Three-spin clusters in a Heisenberg magnet on a graph of eight sites and twelve bonds

Site i has spin sᵢ and spin vector Sᵢ (ħ = 1). Enclose the lowest eigenvalue E₀ of
  (a) H = S₁·S₂ + S₂·S₃ + S₂·S₄ + 2S₃·S₅ + S₃·S₆ + S₃·S₇ + S₄·S₆ + S₄·S₇ + 2S₄·S₈ + 2S₅·S₇ + S₅·S₈ + 2S₆·S₈, with all spins 1/2
  (b) H = 3S₁·S₂ + 3S₂·S₃ + 3S₂·S₄ + 4S₃·S₅ + 2S₃·S₆ + 4S₃·S₇ + 4S₄·S₆ + 2S₄·S₇ + 4S₄·S₈ + 4S₅·S₇ + 4S₅·S₈ + 4S₆·S₈, with all spins 1/2

Bounds are rounded outwards (lower ones down, upper ones up). Percentages come from the rounded numbers as printed.

(a) Giving each term its own lowest eigenvalue, E₀ ≥ −12. On the doublets of three spins ½, the swaps 2Sᵢ·Sⱼ + ½ act as reflections in mirrors 60° apart. So a cluster with couplings u, v, w has the levels −(u + v + w)/4 ± R/2, with R² = u² + v² + w² − uv − uw − vw, and a quartet at (u + v + w)/4. Split H into these parts:
  S₁·S₂ + S₂·S₄ has R² = 1 + 1 − 1 = 1, minimum −1
  S₂·S₃ + S₃·S₅ has R² = 1, minimum −1
  S₃·S₅ + S₃·S₇ + S₅·S₇ has R² = 1 + 1 + 1 − 1 − 1 − 1 = 0, minimum −3/4
  S₃·S₆ + S₆·S₈ has R² = 1, minimum −1
  S₄·S₇ + S₅·S₇ has R² = 1, minimum −1
  S₄·S₈ + S₅·S₈ has R² = 1, minimum −1
  S₄·S₆ + S₄·S₈ + S₆·S₈ has R² = 0, minimum −3/4
The shared terms add up: 1 + 1 = 2 for S₃·S₅, S₅·S₇, S₆·S₈, S₄·S₈. So E₀ ≥ −13/2 = −6.5.

For an upper bound, take 3a + 3b + c, where a = (1,2)(3,5)(4,7)(6,8), b = (1,2)(3,6)(4,8)(5,7), c = (1,2)(3,4)(5,8)(6,7) are products of singlets (↑↓ − ↓↑)/√2. Between two of them, Sᵢ·Sⱼ is −3/4 or 3/4 times the overlap if their bonds link i to j in an odd or even number of steps, and otherwise 0. So
  ⟨a|H|a⟩ = (3/4)(−1 − 2 − 1 − 2) = −9/2
  ⟨a|b⟩ = 1/4, ⟨a|H|b⟩ = (3/16)(−1 − 2 − 1 + 1 + 1 − 1 − 2 − 2 − 1 − 2) = −15/8
  ⟨a|c⟩ = 1/4, ⟨a|H|c⟩ = (3/16)(−1 − 2 − 1 + 1 + 1 − 1 − 2 − 2 − 1 − 2) = −15/8
  ⟨b|H|b⟩ = (3/4)(−1 − 1 − 2 − 2) = −9/2
  ⟨b|c⟩ = 1/4, ⟨b|H|c⟩ = (3/16)(−1 − 2 − 1 + 1 + 1 − 1 − 2 − 2 − 1 − 2) = −15/8
  ⟨c|H|c⟩ = (3/4)(−1 − 1) = −3/2
and ⟨H⟩ = [9·(−9/2) + 18·(−15/8) + 6·(−15/8) + 9·(−9/2) + 6·(−15/8) − 3/2]/[9 + 18·(1/4) + 6·(1/4) + 9 + 6·(1/4) + 1] = −555/106 ≤ −5.2358.

Hence −6.5 ≤ E₀ ≤ −5.2358, a gap of 24% of the trial energy's depth below the spectrum's mean (at 0). Numerically (uncertified) E₀ ≈ −5.3554, so the lower bound has 91% of the slack.

(b) Term by term, E₀ ≥ −123/4. Split H into these parts:
  (5/3)S₁·S₂ + (5/3)S₂·S₃ has R² = 25/9 + 25/9 − 25/9 = 25/9, minimum −5/3
  (4/3)S₁·S₂ + S₂·S₄ has R² = 16/9 + 1 − 4/3 = 13/9, minimum −7/12 − √13/6
  (4/3)S₂·S₃ + (4/3)S₃·S₆ has R² = 16/9 + 16/9 − 16/9 = 16/9, minimum −4/3
  2S₂·S₄ + 2S₄·S₇ has R² = 4 + 4 − 4 = 4, minimum −2
  (2/3)S₃·S₆ + (2/3)S₄·S₆ has R² = 4/9 + 4/9 − 4/9 = 4/9, minimum −2/3
  4S₃·S₅ + 4S₃·S₇ + 4S₅·S₇ has R² = 16 + 16 + 16 − 16 − 16 − 16 = 0, minimum −3
  (2/3)S₄·S₈ + 2S₅·S₈ has R² = 4/9 + 4 − 4/3 = 28/9, minimum −2/3 − √7/3
  (10/3)S₄·S₆ + (10/3)S₄·S₈ + (10/3)S₆·S₈ has R² = 100/9 + 100/9 + 100/9 − 100/9 − 100/9 − 100/9 = 0, minimum −5/2
  2S₅·S₈ + (2/3)S₆·S₈ has R² = 4 + 4/9 − 4/3 = 28/9, minimum −2/3 − √7/3
Here 5/3 + 4/3 = 3 for S₁·S₂, S₂·S₃; 1 + 2 = 3 for S₂·S₄; 4/3 + 2/3 = 2 for S₃·S₆; 2/3 + 10/3 = 4 for S₄·S₆, S₄·S₈; 2 + 2 = 4 for S₅·S₈; 10/3 + 2/3 = 4 for S₆·S₈. So E₀ ≥ −157/12 − 2√7/3 − √13/6 ≥ −15.4481.

For an upper bound, take a + 2b − c − d, where a = (1,2)(3,5)(4,7)(6,8), b = (1,2)(3,7)(4,6)(5,8), c = (1,6)(2,3)(4,7)(5,8), d = (1,7)(2,4)(3,6)(5,8). So
  ⟨a|H|a⟩ = (3/4)(−3 − 4 − 2 − 4) = −39/4
  ⟨a|b⟩ = 1/4, ⟨a|H|b⟩ = (3/16)(−3 − 4 − 2 − 4 − 4 − 2 + 4 + 4 − 4 − 4) = −57/16
  ⟨a|c⟩ = −1/4, ⟨a|H|c⟩ = (−3/16)(−3 − 3 − 4 − 2 − 2 − 4 − 4) = 33/8
  ⟨a|d⟩ = −1/4, ⟨a|H|d⟩ = (−3/16)(−3 − 3 − 4 − 2 − 2 − 4 − 4) = 33/8
  ⟨b|H|b⟩ = (3/4)(−3 − 4 − 4 − 4) = −45/4
  ⟨b|c⟩ = −1/4, ⟨b|H|c⟩ = (−3/16)(−3 − 3 − 3 − 2 − 4 − 4 − 2 − 4) = 75/16
  ⟨b|d⟩ = −1/4, ⟨b|H|d⟩ = (−3/16)(−3 − 3 − 3 − 2 − 4 − 4 − 2 − 4) = 75/16
  ⟨c|H|c⟩ = (3/4)(−3 − 2 − 4) = −27/4
  ⟨c|d⟩ = 1/4, ⟨c|H|d⟩ = (3/16)(−3 − 3 − 3 − 2 − 4 − 4 − 2 − 4) = −75/16
  ⟨d|H|d⟩ = (3/4)(−3 − 2 − 4) = −27/4
and ⟨H⟩ = [−39/4 + 4·(−57/16) − 2·(33/8) − 2·(33/8) + 4·(−45/4) − 4·(75/16) − 4·(75/16) − 27/4 + 2·(−75/16) − 27/4]/[1 + 4·(1/4) − 2·(−1/4) − 2·(−1/4) + 4 − 4·(−1/4) − 4·(−1/4) + 1 + 2·(1/4) + 1] = −1167/92 ≤ −12.6847.

Hence −15.4481 ≤ E₀ ≤ −12.6847, a gap of 22% of the trial energy's depth below the spectrum's mean (at 0). Numerically E₀ ≈ −13.0644, so the lower bound has 86% of the slack.